Ising network of six spins with a staggered mode

With Pauli matrices X, Y, Z, and no cut-off on the quanta, whose energy is the unit,
H = h + a†a + gV(a + a†), g = 0.3,
h = 0.25(X₁ + X₂ + X₃ + X₄ + X₅ + X₆) + Z₁Z₂ + Z₂Z₃ + Z₂Z₄ + Z₂Z₅ + Z₂Z₆ + Z₃Z₄ + Z₃Z₅ + Z₄Z₅ + Z₄Z₆,
V = X₁ − X₂ + X₃ + X₄ + X₅ + X₆.
Enclose the lowest energy E.

Bounds are rounded outwards (lower ones down, upper ones up). Gaps come from the printed numbers.

h has the lowest level −5.136. With |A|² = A†A, dropping |a + gV|² leaves h − 0.09V² ≥ −6.152, where
V² = 6 − 2(X₁X₂ − X₁X₃ − X₁X₄ − X₁X₅ − X₁X₆ + X₂X₃ + X₂X₄ + X₂X₅ + X₂X₆ − X₃X₄ − X₃X₅ − X₃X₆ − X₄X₅ − X₄X₆ − X₅X₆).
The bound ignores the commutators
C = [h, V] = 2i(Y₁Z₂ − Z₁Y₂ − Y₂Z₃ + Z₂Y₃ − Y₂Z₄ + Z₂Y₄ − Y₂Z₅ + Z₂Y₅ − Y₂Z₆ + Z₂Y₆ + Y₃Z₄ + Z₃Y₄ + Y₃Z₅ + Z₃Y₅ + Y₄Z₅ + Z₄Y₅ + Y₄Z₆ + Z₄Y₆),
D = [V, C] = −8(Y₁Y₂ + Z₁Z₂ + Y₂Y₃ + Z₂Z₃ + Y₂Y₄ + Z₂Z₄ + Y₂Y₅ + Z₂Z₅ + Y₂Y₆ + Z₂Z₆ − Y₃Y₄ + Z₃Z₄ − Y₃Y₅ + Z₃Z₅ − Y₄Y₅ + Z₄Z₅ − Y₄Y₆ + Z₄Z₆),
C†C = 72 − 8(X₁X₂ − Y₁Y₃ − Z₁Z₃ − Y₁Y₄ − Z₁Z₄ − Y₁Y₅ − Z₁Z₅ − Y₁Y₆ − Z₁Z₆ + X₂X₃ + X₂X₄ + X₂X₅ + X₂X₆ + Y₂Y₆ − Z₂Z₆ − X₃X₄ − X₃X₅ − X₄X₅ − X₄X₆ − Y₄Y₆ − Z₄Z₆) − 16(Y₂Y₃ − Z₂Z₃ + Y₂Y₅ − Z₂Z₅ − Y₃Y₄ − Z₃Z₄ − Y₃Y₅ − Z₃Z₅ − Y₃Y₆ − Z₃Z₆ − Y₄Y₅ − Z₄Z₅ − Y₅Y₆ − Z₅Z₆) − 24(Y₂Y₄ − Z₂Z₄) + 8(Y₁Z₂Y₃Z₄ + Y₁Z₂Z₃Y₄ − Z₁Y₂Y₃Z₄ − Z₁Y₂Z₃Y₄ + Y₁Z₂Y₃Z₅ + Y₁Z₂Z₃Y₅ − Z₁Y₂Y₃Z₅ − Z₁Y₂Z₃Y₅ + Y₁Z₂Y₄Z₅ + Y₁Z₂Z₄Y₅ − Z₁Y₂Y₄Z₅ − Z₁Y₂Z₄Y₅ + Y₁Z₂Y₄Z₆ + Y₁Z₂Z₄Y₆ − Z₁Y₂Y₄Z₆ − Z₁Y₂Z₄Y₆ − Y₂Y₃Z₄Z₆ − Y₂Z₃Z₄Y₆ + Z₂Y₃Y₄Z₆ + Z₂Z₃Y₄Y₆ − Y₂Y₃Z₅Z₆ − Y₂Z₃Y₅Z₆ + Z₂Y₃Z₅Y₆ + Z₂Z₃Y₅Y₆ − Y₂Z₄Y₅Z₆ − Y₂Z₄Z₅Y₆ + Z₂Y₄Y₅Z₆ + Z₂Y₄Z₅Y₆ + Y₃Y₄Z₅Z₆ + Y₃Z₄Z₅Y₆ + Z₃Y₄Y₅Z₆ + Z₃Z₄Y₅Y₆) − 16(Y₂Y₃Z₄Z₅ + Y₂Z₃Y₄Z₅ + Y₂Z₃Z₄Y₅ − Z₂Y₃Y₄Z₅ − Z₂Y₃Z₄Y₅ − Z₂Z₃Y₄Y₅ + Y₂Z₃Y₄Z₆ − Z₂Y₃Z₄Y₆ + Y₂Y₄Z₅Z₆ − Z₂Z₄Y₅Y₆).

Eigenstates have ⟨[H, Va]⟩ = ⟨(C − V)a − gV²⟩ = 0. Adding cg times this and its adjoint turns the square into |a + g(1 − c)V − gcC|², and leaves h − g²[(1 + c²)V² − c(1 − c)D + c²C†C]. Its lowest level, a lower bound on E for any c, is at least −5.982 at c = 0.05, −5.892 at 0.1, −5.887 at 0.15, −5.984 at 0.2 and −6.211 at 0.25 (near the best of eleven values tried, 30 ms in all). For c = 0.15 the operator is
h − 0.092025V² + 0.011475D − 0.002025C†C.

The adiabatic bound works with the coordinate q = (a + a†)/2 instead. The zero-point energy of an oscillator of frequency κ gives a†a ≥ (1 − κ²)q² − (1 − κ)/2, and what is left can be minimized at each q. The lowest level of h + 0.6qV is concave in q, so it lies above its chords, and its slope is at most 3.6 in size. At q = −2.4, −2, …, 2.4 it is at least −8.809, −7.58, −6.48, −5.654, −5.199, −5.04, −5.136, −5.476, −6.092, −7.01, −8.138, −9.373, −10.667. With κ = 0.1 the worst piece is −3.626 − 2.82q + 0.99q² − 0.45, at q ≈ 1.424, so E ≥ −6.085. A finer and wider grid gives −6.067 at κ = 0.1, and a coherent state at q = 1.4 gives E ≤ −5.595.

Ritz gives −5.352 with 1 quantum, −5.474 with 2, −5.632 with 4 and −5.7139 with 8. From below, E ≥ x if every 64×64 pivot Fₙ = h + n − x − (n + 1)g²VFₙ₊₁⁻¹V is positive, where a completed square shows Fₙ ≥ n/2 for large n. With that and Ritz at 25 quanta, E is in [−5.7164065, −5.7164064] (0.2 s). Relative to the shift from h's level (≈ 0.580) the gaps are 75% (square), 29% (commutator) and 60% (adiabatic).

uncertified means | h | V² | D | C†C
lowest level at c = 0 | −4.40 | 19.41 | 46.35 | 95.36
at c = 0.15 | −4.11 | 22.23 | 42.09 | 107.44
Ritz state, with ⟨a†a⟩ ≈ 1.6 | −3.92 | 22.73 | 40.55 | 116.41

As g varies, with the lower bounds on the left:
g | square | commutator (c) | adiabatic (κ) | E | coherent state
0.075 | −5.175 | −5.157 (0.15) | −5.220 (0.9) | [−5.150, −5.149] | −5.140
0.15 | −5.299 | −5.226 (0.15) | −5.337 (0.75) | [−5.195, −5.194] | −5.158
0.225 | −5.562 | −5.387 (0.15) | −5.518 (0.5) | [−5.302, −5.301] | −5.209
0.3 | −6.152 | −5.887 (0.15) | −6.067 (0.1) | [−5.717, −5.716] | −5.595
0.45 | −9.275 | −9.082 (0.05) | −9.484 (0.05) | [−9.010, −9.009] | −8.991
0.6 | −14.577 | −14.444 (0.03) | −14.896 (0) | [−14.402, −14.401] | −14.393